Seven quantum particles joined as a network of 10 bonds: bounds from springs

Seven distinguishable particles of mass 1, except that number 5 has mass 10, move in the three-dimensional continuum at zero total momentum. They are bonded along 12, 14, 16, 17, 23, 34, 35, 36, 45, 56, and H = Σpᵢ²/2mᵢ + Σ_bonds v(r), with ħ = 1. Bound the ground-state energy E for v = −1/r and v = r⁴.

Bounds are rounded outwards (lower ones down, upper ones up), and the constants in their formulas in the safe direction. Percentages come from the printed numbers.

If the kinetic energy is at least Σap², with each p conjugate to its bond, then E is at least the sum of the lowest levels e(a) of ap² + v. The naive split divides each particle's 1/2m equally among its bonds. Any springs kr²/2 on the bonds give a split that wastes nothing: if their ground state has ⟨r²⟩ = (3/2)D on a bond, then a = kD²/2 and p = Σₗ⟨rₗ·r⟩pₗ/⟨r²⟩ (optimized Hall–Post). In the tables D, a and e are rounded down in turn, and sums count each bond of a row. For k = 1 the normal modes' z = ω² solve (z − 3)(10z⁵ − 143z⁴ + 719z³ − 1538z² + 1344z − 368) = 0, and are 0.497, 1.21, 2.47, 3, 4.16, 5.96, so Σω = ΣD ≈ 9.59.
bonds | naive a | D | a
12 | 1/8 + 1/4 = 3/8 | 1.0988 | 0.6036
14, 16 | 1/8 + 1/6 = 7/24 | 1.0196 | 0.5197
17 | 1/8 + 1/2 = 5/8 | 1.2988 | 0.8434
23 | 1/4 + 1/8 = 3/8 | 1.0909 | 0.5950
34, 36 | 1/8 + 1/6 = 7/24 | 0.9787 | 0.4789
35 | 1/8 + 1/60 = 17/120 | 0.6611 | 0.2185
45, 56 | 1/6 + 1/60 = 11/60 | 0.7215 | 0.2602

For v = −1/r, scaling gives e(a) = −0.25/a. The best springs obey k ∝ 1/D^(3/2), solved by iteration (0.06 s) and rounded.
bond | naive e | e at k = 1 | tuned k | D | a | e
12 | −0.6667 | −0.4142 | 0.2 | 2.3259 | 0.5409 | −0.4622
14 (×2) | −0.8572 | −0.4811 | 0.3 | 1.7639 | 0.4667 | −0.5357
17 | −0.4000 | −0.2965 | 0.076 | 4.4378 | 0.7483 | −0.3341
23 | −0.6667 | −0.4202 | 0.23 | 2.1215 | 0.5175 | −0.4831
34 (×2) | −0.8572 | −0.5221 | 0.45 | 1.3534 | 0.4121 | −0.6067
35 | −1.7648 | −1.1442 | 1 | 0.7948 | 0.3158 | −0.7917
45 (×2) | −1.3637 | −0.9608 | 0.82 | 0.9080 | 0.3380 | −0.7397
Summing over bonds gives E ≥ −9.6544 (naive), −6.2031 (k = 1) and −5.8353 (tuned k). Parabolas α + 0.349 kr²/2 that touch v lie above it, so envelope theory gives Σα + (3/2)Σω ≤ −7.7775 + 8.7766 × √0.349, and E ≤ −2.5926. A Gaussian with variances sD has ⟨H⟩ ≤ 2.1942/s − 6.5923/√s, so E ≤ −4.9515 at s = 0.443. Write it as exp(−ρ²/4s). Any function of this hyperradius ρ sees at most −0.48760∇² − 26.784/ρ in 18 dimensions, the operator that reproduces those terms, so E ≤ −5.0908.
Thus −5.8353 ≤ E ≤ −5.0908. Relative to the best upper bound, the three splits fall short by 90%, 22% and 15%, and the envelope misses by 49%. Tuning the springs closes 33% of the gap left at k = 1.

For v = r⁴, scaling gives e(a) ≥ 3.79967 a^(2/3). The best springs obey k ∝ D, solved by iteration (0.06 s) and rounded.
bond | naive e | e at k = 1 | tuned k | D | a | e
12 | 1.975 | 2.7138 | 0.89 | 1.1696 | 0.6087 | 2.7290
14 (×2) | 1.671 | 2.4561 | 0.85 | 1.1183 | 0.5315 | 2.4931
17 | 2.777 | 3.3918 | 1 | 1.3071 | 0.8542 | 3.4207
23 | 1.975 | 2.6879 | 0.89 | 1.1722 | 0.6114 | 2.7371
34 (×2) | 1.671 | 2.3258 | 0.84 | 1.0994 | 0.5076 | 2.4178
35 | 1.032 | 1.3784 | 0.6 | 0.7889 | 0.1867 | 1.2412
45 (×2) | 1.226 | 1.5486 | 0.65 | 0.8533 | 0.2366 | 1.4535
Summing over bonds gives E ≥ 16.895 (naive), 22.8329 (k = 1) and 22.8568 (tuned k). Parabolas α + 3.96 kr²/2 that touch v lie below it, so envelope theory gives Σα + (3/2)Σω ≥ −6.514 + 13.083 × √3.96, and E ≥ 19.520. A Gaussian with variances sD has ⟨H⟩ ≤ 3.2709/s + 171.73 s², so E ≤ 23.148 at s = 0.212. Functions of its hyperradius see at most −0.72687∇² + 0.47703 ρ⁴ in 18 dimensions, so E ≤ 23.071.
Thus 22.8568 ≤ E ≤ 23.071. Relative to the best upper bound, the three splits fall short by 27%, 1.0% and 0.93%, and the envelope misses by 15%. Tuning the springs closes 10% of the gap left at k = 1.